The ground-state spin of spins 1 and 3/2 on an elongated square bipyramid

Sites 1, 3, 5, 7, 9, 10 have spin s = 3/2; sites 2, 4, 6, 8 have spin s = 1. H = Σ J Sᵢ·Sⱼ over 20 bonds:
J = 3 on 1–9, 3–9, 5–10, 7–10
J = 1 on 1–2, 1–4, 1–5, 2–3, 2–6, 2–9, 3–4, 3–7, 4–8, 4–9, 5–6, 5–8, 6–7, 6–10, 7–8, 8–10
Without diagonalizing, which total spin from 0 to 13 has the least energy E(S)? M is the total Sᶻ.

Bounds are rounded outwards (lower ones down, upper ones up). Differences and the percentage come from the printed bounds.

Lieb–Mattis fails on the loop 1–2–9–1, with its 3 antiferromagnetic bonds. A best collinear state turns 2, 4, 5, 7, 9 down and frustrates 2–9, 4–9, 6–10, 8–10, for an energy −51.5 + 2×6 = −39.5 and |M| = 0.

S(A) sums the spins on the sites A, and a ⊗ b → c gives the sizes of two spins and of their sum. In a coupled state Sᵢ acts as gᵢS(A) (projection theorem), with g = 1 at first. Joining A to B adds the energy K times the product S(A)·S(B), where K = Σ J gᵢgⱼ over the bonds between them:
  Align S(1,3) to 3: g = 1/2.
  Align S(2,4) to 2: g = 1/2.
  Align S(5,7) to 3: g = 1/2.
  Align S(6,8) to 2: g = 1/2.
  S(5,7) with S₁₀, 3 ⊗ 3/2 → 3/2: product (3.75 − 12 − 3.75)/2 = −6, K = 2×3×(1/2) = 3, energy −18; g scales by (12 − 6)/3.75 = 8/5 and −3/5.
  S(1,3) with S₉, 3 ⊗ 3/2 → 3/2: product (3.75 − 12 − 3.75)/2 = −6, K = 2×3×(1/2) = 3, energy −18; g scales by (12 − 6)/3.75 = 8/5 and −3/5.
  S(2,4) with S(5,7,10), 2 ⊗ 3/2 → 7/2: product (15.75 − 6 − 3.75)/2 = 3, K = 0, energy 0; g scales by (6 + 3)/15.75 = 4/7 and 3/7.
  S(2,4,5,7,10) with S(6,8), 7/2 ⊗ 2 → 3/2: product (3.75 − 15.75 − 6)/2 = −9, K = 2×1×(2/7)×(1/2) + 4×1×(12/35)×(1/2) + 2×1×(−9/35)×(1/2) = 5/7, energy −45/7; g scales by (15.75 − 9)/3.75 = 9/5 and −4/5.
  S(1,3,9) with S(2,4…8,10), 3/2 ⊗ 3/2 → 0: product (0 − 3.75 − 3.75)/2 = −3.75, K = 4×1×(18/35)×(4/5) + 2×1×(108/175)×(4/5) + 2×1×(−3/5)×(18/35) = 2.016, energy −7.56.
So min E ≤ −2×18 − 45/7 − 7.56 = −8748/175, with S = 0. A matrix-product state certifies E(0) ≤ −50.598. Any sector with a lower bound above that is out.

Split H − 4M into solvable pieces and their symmetry images, whose minima add up to a lower bound. M′ is a piece's own M:
  2 S₉·S(1,3) is least at 3/2 ⊗ 3 → 3/2: 2×(−6) = −12; likewise S₁₀·S(5,7)
  0.25 S(1,2,9)² − M′ is least at spin 1: 0.25×2 − 1×1 = −0.5 [8 images]
  0.5 S(1,6)·S(2,5) − M′ is least at 5/2 ⊗ 5/2 → 1: 0.5×(−7.75) − 1×1 = −4.875; likewise S(1,8)·S(4,5), S(2,7)·S(3,6) and S(3,8)·S(4,7)
Bonds in several pieces get their full J: 2×0.5 = 1 on 1–2, 1–5, 2–6, 2–9; 2 + 2×0.5 = 3 on 1–9 (and bonds equivalent by symmetry). The pieces' fields total 4×1 = 4 on every site. Subtract the squares' s(s+1) terms, 19. The sum is −2×12 − 8×0.5 − 4×4.875 − 19 = −66.5, so at M = S, E(S) ≥ −66.5 + 4S. That reaches −50.598 at S ≈ 3.98, and excludes S ≥ 4.

A moment bound minimizes ⟨H⟩ requiring only ⟨O†O⟩ ≥ 0 for spin polynomials O of a given degree (at degree 3, scalars and vectors on connected sites), and that S² acts as S(S+1) in the moments used. Optimality adds two facts about a sector's lowest state: ⟨[H, Sᵢ·Sⱼ×Sₖ]⟩ = 0, and ⟨[O, [H, O]]⟩ ≥ 0 for O = Σ c Sᵢ·Sⱼ. Certified bounds on E(S) (costs are for S = 0), with a dash where one wasn't run:
S | multiplets | degree 1 (13 moments, <0.1 s) ≥ | degree 2 (206, 0.2 s) ≥ | + optimality (206, 0.4 s) ≥ | + degree 3 (1384, 4 s) ≥ | trial ≤
0 | 1818 | −67.455 | −50.704 | −50.672 | −50.604 | −50.598
1 | 5002 | −66.692 | −49.939 | −49.902 | −49.809 | −49.787
2 | 7005 | −65.158 | −48.372 | – | – | –
3 | 7533 | −62.831 | −45.972 | – | – | –
4 | 6777 | −59.682 | −42.688 | – | – | –
The spins not listed are already excluded.

Degree 1 removes none; degree 2 removes S = 1, 2 and 3. E(0) is enclosed to 0.006 (0.012% of 50.598). So the ground state has S = 0, as the collinear state suggests. The lowest level of another spin lies between −49.809 + 50.598 = 0.789 and −49.787 + 50.604 = 0.817 higher. In H − hM, no higher spin crosses before h = 0.789.

Uncertified, symmetrized ⟨Sᵢ·Sⱼ⟩ at S = 0 in the last relaxation (trial state in brackets), for one bond of each symmetry class: −1.59 (−1.59) on 1–2, −2.14 (−2.13) on 1–5, −2.98 (−2.98) on 1–9, −1.47 (−1.47) on 2–6, 1.26 (1.27) on 2–9.